Exactly solvable pieces for the spin-1/2 Heisenberg model on the Kekulé honeycomb lattice, J = (2/3, 1)

Spins 1/2 sit on the infinite Kekulé honeycomb lattice. Its 2D cell has six sites (A1 to A6), and A6(0,−1) is A6 shifted by (0,−1) cells. Each cell's nine bonds form two symmetry classes:
class 1, J₁ = 2/3: A1–A2, A1–A4, A2–A3, A3–A6, A4–A5, A5–A6 (making hexagons)
class 2, J₂ = 1: A1–A6(0,−1), A2–A5(1,−1), A3–A4(1,0) (making dimers)
H = Σ J Sᵢ·Sⱼ counts each bond once, with ħ = 1. Bound the ground-state energy per site, e.

Decimal bounds are rounded outwards (lower ones down, upper ones up). Gaps and percentages come from the printed numbers.

Let cₖ be the mean of ⟨S·S⟩ over class k. The classes have 1 and 1/2 bonds per site, so e = (2/3)c₁ + (1/2)c₂. An operator inequality on a small piece, averaged over its symmetry copies, constrains c₁ and c₂ in any state. Minimizing e under such constraints gives a lower bound. A piece's sites are numbered as listed, and a sum of spins shares its letter with its quantum number.

Single bonds allow −3/4 ≤ c₁, c₂ ≤ 1/4, so e ≥ −7/8, with the optimum c = (−3/4, −3/4).

Stars.
(a) On the two-arm star {A1, A2, A6(0,−1)}, K = S₂+S₃ and T = S₁+K give S₁·K = (1/2)T(T+1) − (1/2)K(K+1) − 3/8, with minimum −1 at (K, T) = (1, 1/2) (next 0 at (0, 1/2), then 1/2 at (1, 3/2)). Its bonds 1–2 (class 1) and 1–3 (class 2) give c₁ + c₂ ≥ −1, which the last optimum's −3/2 violates.
(b) On the three-arm star {A1, A2, A4, A6(0,−1)}, K = S₂+S₃+S₄ and T = S₁+K give S₁·K = (1/2)T(T+1) − (1/2)K(K+1) − 3/8, with minimum −5/4 at (K, T) = (3/2, 1) (next −3/4 at (1/2, 0), then 1/4 at (1/2, 1)). Its bonds 1–2, 1–3 (class 1) and 1–4 (class 2) give 2c₁ + c₂ ≥ −5/4, which the last optimum's −9/4 violates.
By (a) and (b), e = (1/3)(c₁ + c₂) + (1/6)(2c₁ + c₂) ≥ −1/3 − 5/24 = −13/24, now at c = (−1/4, −3/4).

Trial states give upper bounds.
Put A2, A4 and A6 down and A1, A3 and A5 up in every cell. Then 6 of 6 and 3 of 3 bonds are antiparallel, so c = (−1/4, −1/4) and e ≤ −7/24 < −0.2916.
On each antiparallel bond, with i up and j down, now apply exp(−2iθ SˣᵢSʸⱼ), and write s = sin θ, u = cos θ. These gates commute, and a partner of spin S shortens a site's mean spin by u^(2S). Summing 2S over a site's partners gives m = 3. With g = uᵐ⁻¹, a gated bond's ⟨S·S⟩ is multiplied by gᵢgⱼ + s(gᵢ + gⱼ):
  c₁ = −(1/4)u⁴ − (1/2)su²
  c₂ = −(1/4)u⁴ − (1/2)su²
At s = 0.36, c ≈ (−0.3461, −0.3461) and e ≤ −0.4037.
Or isolate the bonds {A1, A6(0,−1)}, {A2, A5(1,−1)} and {A3, A4(1,0)}, repeated in every cell. Rotation-averaged ground states make all other bonds vanish. So e ≤ (−3 × 3/4)/6 = −3/8 = −0.375.

Each row keeps the pieces above it, except in the last column. Gaps run from the exact fractions above to the −0.4037 of the gated state, relative to its magnitude.
pieces added | inequalities kept for these pieces (the strongest for each left side) | e ≥ | gap | e ≥ from these and single bonds
single bonds | 4 | −0.8750 | 117% | −0.8750
stars | 3 | −0.5417 | 34% | −0.5417
Of the inequalities kept in all rows together, one isn't printed above, as no bound in the table needs it.

So −0.5417 ≤ e ≤ −0.4037. The gated state leaves slack 0.3078 in (a) and 0.2117 in (b). Multiplied by 1/3 and 1/6, that is 74% and 26% of the gap of 0.1380. With e ≤ −0.4037, the inequalities above force −0.664 ≤ c₁ ≤ −0.043; c₂ ≤ 0.078.

Varying J₁ alone also uses:
  2c₁ ≥ −1, from equal weights on the two-arm star {A1, A2, A4}
The bound is then a broken line:
J₁ | optimal c | e ≥
0 to 1 | (−1/4, −3/4) | −3/8 − (1/4)J₁
1 to 2 | (−1/2, −1/4) | −1/8 − (1/2)J₁